Local energies for Rydberg atoms with blockade on a graph of seven sites and twelve bonds

The bonds ⟨ij⟩ are 1–2, 1–3, 2–3, 2–4, 2–5, 3–4, 3–5, 3–6, 3–7, 4–5, 4–6, 5–7. Each atom is 0 or 1 (excited, at energy δ), and bonded atoms are never both excited. Each allowed flip has amplitude −g. Enclose the lowest eigenvalue E₀ for
  (a) g = 3; δ = 2
  (b) g = 3; δ = −4
  (c) g = 1; δ = −4

Bounds are rounded outwards (lower ones down, upper ones up). Percentages come from the rounded numbers as printed.

(a) No off-diagonal element is positive, so by Perron–Frobenius some ground state is nonnegative and has every symmetry. Up to the site permutations (1 6 7)(2 4 5) and (1 6)(2 4), the amplitudes (with their weights) are ψ₁ on 0000000 (1), ψ₂ on 1000000 (3), ψ₃ on 0100000 (3), ψ₄ on 0010000 (1), ψ₅ on 1001000 (6), ψ₆ on 1000010 (3), ψ₇ on 1001001 (3), ψ₈ on 1000011 (1). The weight w counts the configurations that share an amplitude. H is symmetric for the squared norm Σ wψ², and ⟨H⟩ = Σ wψ(Hψ)/Σ wψ². On the amplitudes, H acts as
  (Hψ)₁ = −9ψ₂ − 9ψ₃ − 3ψ₄
  (Hψ)₂ = −3ψ₁ + 2ψ₂ − 6ψ₅ − 6ψ₆
  (Hψ)₃ = −3ψ₁ + 2ψ₃ − 6ψ₅
  (Hψ)₄ = −3ψ₁ + 2ψ₄
  (Hψ)₅ = −3ψ₂ − 3ψ₃ + 4ψ₅ − 3ψ₇
  (Hψ)₆ = −6ψ₂ + 4ψ₆ − 3ψ₇ − 3ψ₈
  (Hψ)₇ = −6ψ₅ − 3ψ₆ + 6ψ₇
  (Hψ)₈ = −9ψ₆ + 6ψ₈
The row sums are −21, −13, −7, −1, −5, −8, −3, −3, so E₀ ≥ −21 (Gershgorin).

For any positive ψ, the lowest level is a weighted average of the entry-by-entry ratios Hψ/ψ, as the overlap of ψ with that nonnegative ground state shows. So the least ratio is a lower bound (Barta), while ⟨H⟩ is an upper bound. ψ = (5, 3, 2, 2, 2, 2, 2, 2) gives Hψ = (−51, −33, −23, −11, −13, −22, −6, −6), with ratios −10.2, −11, −11.5, −5.5, −6.5, −11, −3, −3. The least gives E₀ ≥ −23/2 = −11.5, and ⟨H⟩ = (−255 − 297 − 138 − 22 − 156 − 132 − 36 − 12)/(25 + 27 + 12 + 4 + 24 + 12 + 12 + 4) = −131/15 ≤ −8.7333.

ψ = (15, 9, 6, 4, 4, 6, 3, 4) gives Hψ = (−147, −87, −57, −37, −38, −51, −24, −30), with ratios of about −9.8, −9.67, −9.5, −9.25, −9.5, −8.5, −8, −7.5. The least gives E₀ ≥ −49/5 = −9.8, and ⟨H⟩ = (−2205 − 2349 − 1026 − 148 − 912 − 918 − 216 − 120)/(225 + 243 + 108 + 16 + 96 + 108 + 27 + 16) = −7894/839 ≤ −9.4088.

Hence −9.8 ≤ E₀ ≤ −9.4088, a gap of 4.2% of the trial energy's depth below the best unsymmetrized configuration (at 0). Numerically (uncertified) E₀ ≈ −9.4442, so the lower bound has 91% of the slack.

(b) Now
  (Hψ)₁ = −9ψ₂ − 9ψ₃ − 3ψ₄
  (Hψ)₂ = −3ψ₁ − 4ψ₂ − 6ψ₅ − 6ψ₆
  (Hψ)₃ = −3ψ₁ − 4ψ₃ − 6ψ₅
  (Hψ)₄ = −3ψ₁ − 4ψ₄
  (Hψ)₅ = −3ψ₂ − 3ψ₃ − 8ψ₅ − 3ψ₇
  (Hψ)₆ = −6ψ₂ − 8ψ₆ − 3ψ₇ − 3ψ₈
  (Hψ)₇ = −6ψ₅ − 3ψ₆ − 12ψ₇
  (Hψ)₈ = −9ψ₆ − 12ψ₈
The row sums are −21, −19, −13, −7, −17, −20, −21, −21, so E₀ ≥ −21.

ψ = (3, 4, 2, 1, 3, 5, 5, 6) gives Hψ = (−57, −73, −35, −13, −57, −97, −93, −117), with ratios −19, −18.25, −17.5, −13, −19, −19.4, −18.6, −19.5. The least gives E₀ ≥ −39/2 = −19.5, and ⟨H⟩ = (−171 − 876 − 210 − 13 − 1026 − 1455 − 1395 − 702)/(9 + 48 + 12 + 1 + 54 + 75 + 75 + 36) = −2924/155 ≤ −18.8645.

ψ = (6, 8, 4, 2, 6, 11, 10, 14) gives Hψ = (−114, −152, −70, −26, −114, −208, −189, −267), with ratios of about −19, −19, −17.5, −13, −19, −18.91, −18.9, −19.07. The least gives E₀ ≥ −267/14 ≥ −19.0715, and ⟨H⟩ = (−684 − 3648 − 840 − 52 − 4104 − 6864 − 5670 − 3738)/(36 + 192 + 48 + 4 + 216 + 363 + 300 + 196) = −5120/271 ≤ −18.8929.

Hence −19.0715 ≤ E₀ ≤ −18.8929, a gap of 2.6% of the trial energy's depth below the best unsymmetrized configuration (at −12). Numerically E₀ ≈ −18.9070, so the lower bound has 92% of the slack.

(c) Now
  (Hψ)₁ = −3ψ₂ − 3ψ₃ − ψ₄
  (Hψ)₂ = −ψ₁ − 4ψ₂ − 2ψ₅ − 2ψ₆
  (Hψ)₃ = −ψ₁ − 4ψ₃ − 2ψ₅
  (Hψ)₄ = −ψ₁ − 4ψ₄
  (Hψ)₅ = −ψ₂ − ψ₃ − 8ψ₅ − ψ₇
  (Hψ)₆ = −2ψ₂ − 8ψ₆ − ψ₇ − ψ₈
  (Hψ)₇ = −2ψ₅ − ψ₆ − 12ψ₇
  (Hψ)₈ = −3ψ₆ − 12ψ₈
The row sums are −7, −9, −7, −5, −11, −12, −15, −15, so E₀ ≥ −15.

ψ = (1, 1, 1, 1, 1, 2, 3, 5) gives Hψ = (−7, −11, −7, −5, −13, −26, −40, −66), with ratios of about −7, −11, −7, −5, −13, −13, −13.33, −13.2. The least gives E₀ ≥ −40/3 ≥ −13.3334, and ⟨H⟩ = (−7 − 33 − 21 − 5 − 78 − 156 − 360 − 330)/(1 + 3 + 3 + 1 + 6 + 12 + 27 + 25) = −165/13 ≤ −12.6923.

ψ = (1, 3, 1, 1, 3, 7, 11, 18) gives Hψ = (−13, −33, −11, −5, −39, −91, −145, −237), with ratios of about −13, −11, −11, −5, −13, −13, −13.18, −13.17. The least gives E₀ ≥ −145/11 ≥ −13.1819, and ⟨H⟩ = (−13 − 297 − 33 − 5 − 702 − 1911 − 4785 − 4266)/(1 + 27 + 3 + 1 + 54 + 147 + 363 + 324) = −3003/230 ≤ −13.0565.

Hence −13.1819 ≤ E₀ ≤ −13.0565, a gap of 12% of the trial energy's depth below the best unsymmetrized configuration (at −12). Numerically E₀ ≈ −13.0867, so the lower bound has 76% of the slack.